Bounds on the lowest ²Σu⁺ and ⁴Σu⁺ levels of three electrons on four charges 3/2 (line with spacings R, 3R/2 and R, R = 1.5 bohr)

Three electrons move in the continuum around fixed point charges: X(1), X(2), X(3) and X(4) lie on a line in that order, with spacings R, 3R/2 and R, where R = 1.5. In atomic units Ĥ = h₁ + h₂ + h₃ + 1/r₁₂ + 1/r₁₃ + 1/r₂₃, with h = −∇²/2 − (3/2)/r_X(1) − (3/2)/r_X(2) − (3/2)/r_X(3) − (3/2)/r_X(4). Energies omit the Coulomb energy among the centres, 2·(9/4)/1.5 + (9/4)/2.25 + 2·(9/4)/3.75 + (9/4)/5.25 ≈ 5.629. The point group is D∞h, of whose rotations about the z axis only multiples of 45° are used to sort the states. In each of the sectors ²Σu⁺ (transforming like z) and ⁴Σu⁺, the levels are E₀ ≤ E₁ ≤ …, with each multiplet counted once. Enclose E₀.

Bounds are rounded outwards (lower ones and ρ down, upper ones up). Percentage gaps come from the printed numbers.

The simplest bound unites the centres. With the hydrogen-like g_A = −∇²/2 − 6/r_A, h = (1/4)g_X(1) + (1/4)g_X(2) + (1/4)g_X(3) + (1/4)g_X(4), so dropping the repulsion and filling each g's shells gives at least −40.5 for doublets (1s² 2s) and −27 for quartets (1s 2s 2p). The states of h below −0.84 are counted by the eigenvalues above 1 of its Birman–Schwinger kernel. Expanding that in 1540 Sturmians, with a bound on the rest, shows that eigenvalue number 27 is at most 0.988, so there are only 26: 6×σg + 4×σu + 3×πu + 2×πg + δg + δu + φu. Gaussian orbitals |i⟩ approximate those, and πg + σg more allow for correlation. Bounds on their residuals prove h ≥ Σ eᵢ|i⟩⟨i| − 0.84(1 − P), where P projects on all 29. These are the main ones used below, with their radius about the centre of charge, their mean inverse distance from each kind of centre (which shows where they sit) and their e:

orbital | √⟨r²⟩ | ⟨1/r_X(1)⟩ | ⟨1/r_X(2)⟩ | e
1σg | 1.72 | 0.55 | 0.94 | −3.3326
1σu | 2.01 | 0.66 | 0.87 | −3.1764
2σg | 2.42 | 0.79 | 0.59 | −2.5203
2σu | 2.50 | 0.76 | 0.73 | −2.2469
1πu | 2.2 | 0.37 | 0.52 | −1.8794
1πg | 2.7 | 0.41 | 0.46 | −1.6175
3σg | 2.8 | 0.33 | 0.51 | −1.5823
4σg | 3.3 | 0.41 | 0.47 | −1.2567
1δg | 3.1 | 0.29 | 0.36 | −1.2429

Without repulsion a configuration has its bare energy, the sum of its e. Bazley's projection restores part of the repulsion: by Cauchy–Schwarz, 1/r₁₂ is at least the operator that is (Q r₁₂ Q)⁻¹ on a set Q of orbital pairs and 0 elsewhere. One use of it is to split Ĥ into pairs, as half the sum of hᵢ + hⱼ + 2/rᵢⱼ. Each term is then above −5.874 (³Σu⁺) as a triplet and −5.884 (¹Σg⁺) as a singlet. That gives (3/4)(−5.874 − 5.884) ≥ −8.819 for doublets, which have on average 3/2 pairs of each kind, and (3/2)(−5.874) ≥ −8.811 for quartets, whose three pairs are all triplets. With the three projected repulsions kept together, a state with an electron outside P is only known to lie above the other two electrons' bound plus that electron's −0.84. That is a ceiling on the bounds, at −6.212 − 0.84 = −7.052 for doublets and −6.180 − 0.84 = −7.020 for quartets. With all pairs in Q, the sectors with the lowest bounds are:

sector | lowest configuration | bare | configurations | E₀ ≥
²Σu⁺ | (1σg)² 1σu | −3.3326 − 3.3326 − 3.1764 = −9.8416 | 489 | −8.409
²Σg⁺ | 1σg (1σu)² | −3.3326 − 3.1764 − 3.1764 = −9.6854 | 500 | −8.279
²Πu | (1σg)² 1πu | −3.3326 − 3.3326 − 1.8794 = −8.5446 | 680 | −7.293
²Πg | 1σg 1σu 1πu | −3.3326 − 3.1764 − 1.8794 = −8.3884 | 680 | −7.233
²Δg | (1σg)² 1δg | −3.3326 − 3.3326 − 1.2429 = −7.9081 | 495 | ceiling
⁴Σu⁺ | 1σg 1σu 2σg | −3.3326 − 3.1764 − 2.5203 = −9.0293 | 203 | −7.895
⁴Σg⁺ | 1σg 1σu 2σu | −3.3326 − 3.1764 − 2.2469 = −8.7559 | 180 | −7.601
⁴Πg | 1σg 1σu 1πu | −3.3326 − 3.1764 − 1.8794 = −8.3884 | 313 | −7.276
⁴Πu | 1σg 1σu 1πg | −3.3326 − 3.1764 − 1.6175 = −8.1265 | 308 | −7.074
⁴Δu | 1σg 1σu 1δg | −3.3326 − 3.1764 − 1.2429 = −7.7519 | 225 | ceiling

The next bare energies in ²Σu⁺ are 1σg 1σu 2σg at −9.0293, (1σg)² 2σu at −8.9121 and (1σu)² 2σu at −8.5997. The next bare energies in ⁴Σu⁺ are 1σg 2σg 2σu at −8.0998, 1σg 1σu 3σg at −8.0913 and 1σg 1σu 4σg at −7.7657. With Q limited to pairs of the lowest orbitals (22 s in all), the ceiling and the first two levels' bounds are:

orbitals | ²Σu⁺ ceiling | E₀ ≥ | E₁ ≥ | ⁴Σu⁺ ceiling | E₀ ≥ | E₁ ≥
2 | −7.070 | −8.720 | −8.482 | −7.040 | −8.720 | −8.100
3 | −7.057 | −8.464 | −8.461 | −7.027 | −7.996 | −7.769
4 | −7.057 | −8.447 | −7.772 | −7.023 | −7.921 | −7.765
8 | −7.056 | −8.439 | −7.771 | −7.022 | −7.920 | −7.765
11 | −7.053 | −8.422 | −7.748 | −7.021 | −7.902 | −7.258
18 | −7.053 | −8.418 | −7.743 | −7.021 | −7.899 | −7.101
26 | −7.052 | −8.415 | −7.738 | −7.020 | −7.898 | −7.100
28 | −7.052 | −8.412 | −7.737 | −7.020 | −7.897 | −7.098
29 | −7.052 | −8.409 | −7.734 | −7.020 | −7.895 | −7.097

For a normalized ψ of K symmetrized correlated Gaussians, λ = ⟨Ĥ⟩ is an upper bound and r = (Ĥ − λ)ψ is the residual. If λ < ρ ≤ E₁, then (Ĥ − E₀)(Ĥ − ρ) ≥ 0, which gives Temple's E₀ ≥ λ − ‖r‖²/(ρ − λ). Even with half its kinetic energy, h is certified to stay above −5.1. So with T the electrons' kinetic energy and any s > 0, Ĥ + c ≥ (T + s)/2 for c = 15.3 + s/2. Dividing the product by Ĥ + c discounts the residual's short wavelengths, and gives the weighted bound E₀ ≥ λ − μ(ρ + c)/(ρ − λ) for a certified μ ≥ 2⟨r|(T + s)⁻¹|r⟩. Both norms are rounded up far enough to cover the rounding of λ.

²Σu⁺ has ρ = −7.734, s = 2 and c = 16.3:

K | λ | ‖r‖² | μ | Temple's bound | weighted bound | seconds
4 | −8.109 | 5.09 | 0.393 | −21.7 | −17.087 | 0.2
8 | −8.232 | 3.93 | 0.171 | −16.13 | −11.174 | 0.5
16 | −8.296 | 2.84 | 0.0715 | −13.35 | −9.386 | 1.3
32 | −8.324 | 2.03 | 0.0305 | −11.77 | −8.767 | 4.2
64 | −8.335 | 1.31 | 0.0102 | −10.52 | −8.481 | 16
128 | −8.3386 | 0.686 | 0.00263 | −9.48 | −8.3759 | 62
256 | −8.33945 | 0.349 | 0.000548 | −8.916 | −8.34721 | 230

In the last row ρ − λ = 0.60545, so the weighted bound subtracts 0.000548·8.566/0.60545 ≤ 0.00776.

⁴Σu⁺ has ρ = −7.097, s = 5 and c = 17.8:

K | λ | ‖r‖² | μ | Temple's bound | weighted bound | seconds
4 | −7.701 | 4.72 | 0.196 | −15.52 | −11.175 | 0.2
8 | −7.785 | 3.45 | 0.0895 | −12.80 | −9.178 | 0.5
16 | −7.833 | 2.77 | 0.0445 | −11.60 | −8.481 | 1.5
32 | −7.852 | 1.70 | 0.0137 | −10.11 | −8.047 | 4.2
64 | −7.8582 | 1.05 | 0.00401 | −9.24 | −7.9146 | 17
128 | −7.8598 | 0.520 | 0.000811 | −8.542 | −7.8712 | 59
256 | −7.86011 | 0.252 | 0.000172 | −8.191 | −7.86253 | 210

In the last row ρ − λ = 0.76311, so the weighted bound subtracts 0.000172·10.703/0.76311 ≤ 0.00242.

Here are the lower bounds together. In brackets is each one's gap to the best upper bound, relative to the ionization energy (the ion's ground energy, from a separate trial function, less this level's upper bound: −6.200 + 8.339 = 2.139 for ²Σu⁺) and the mean electron repulsion (1.115 for ⁴Σu⁺).

method | ²Σu⁺ | ⁴Σu⁺
united centres | −40.5 (1504%) | −27 (1717%)
bare | −9.8416 (70%) | −9.0293 (105%)
pairs | −8.819 (22%) | −8.811 (85%)
Bazley, 29 orbitals | −8.409 (3.3%) | −7.895 (3.1%)
Temple | −8.916 (27%) | −8.191 (30%)
weighted | −8.34721 (0.36%) | −7.86253 (0.22%)
E₀ ∈ | [−8.34721, −8.33945] | [−7.86253, −7.86011]

⁴Σu⁺ − ²Σu⁺ is in [0.47692, 0.48710], and the first row whose bound on ⁴Σu⁺ proves that order is "Bazley, 29 orbitals". Adding at least 5.628 for the centres puts ²Σu⁺ above −2.720, at least 0.655 above separated centres with one 1s electron on a charge 3/2, one 1s electron on another charge 3/2 and one 1s electron on another charge 3/2 (−9/8 − 9/8 − 9/8 = −3.375). Adding at least 5.628 for the centres puts ⁴Σu⁺ above −2.235, at least 1.140 above separated centres with one 1s electron on a charge 3/2, one 1s electron on another charge 3/2 and one 1s electron on another charge 3/2. The lowest doublet is ²Σu⁺, as the same methods give ²Σg⁺ ≥ −8.279, ²Πu ≥ −7.293, ²Πg ≥ −7.233 and at least −7.052 in every other sector. The lowest quartet is ⁴Σu⁺, as the same methods give ⁴Σg⁺ ≥ −7.601, ⁴Πg ≥ −7.276, ⁴Πu ≥ −7.074 and at least −7.020 in every other sector. The last trial functions have these means, which are not bounds (Σ runs over the electrons or their pairs, and equivalent centres are averaged):

state | kinetic energy | r₁₂ | Σ1/rᵢⱼ | Σ1/r_X(1) | Σ1/r_X(2)
²Σu⁺ | 3.341 | 2.98 | 1.354 | 1.928 | 2.417
⁴Σu⁺ | 3.921 | 3.28 | 1.115 | 2.060 | 2.238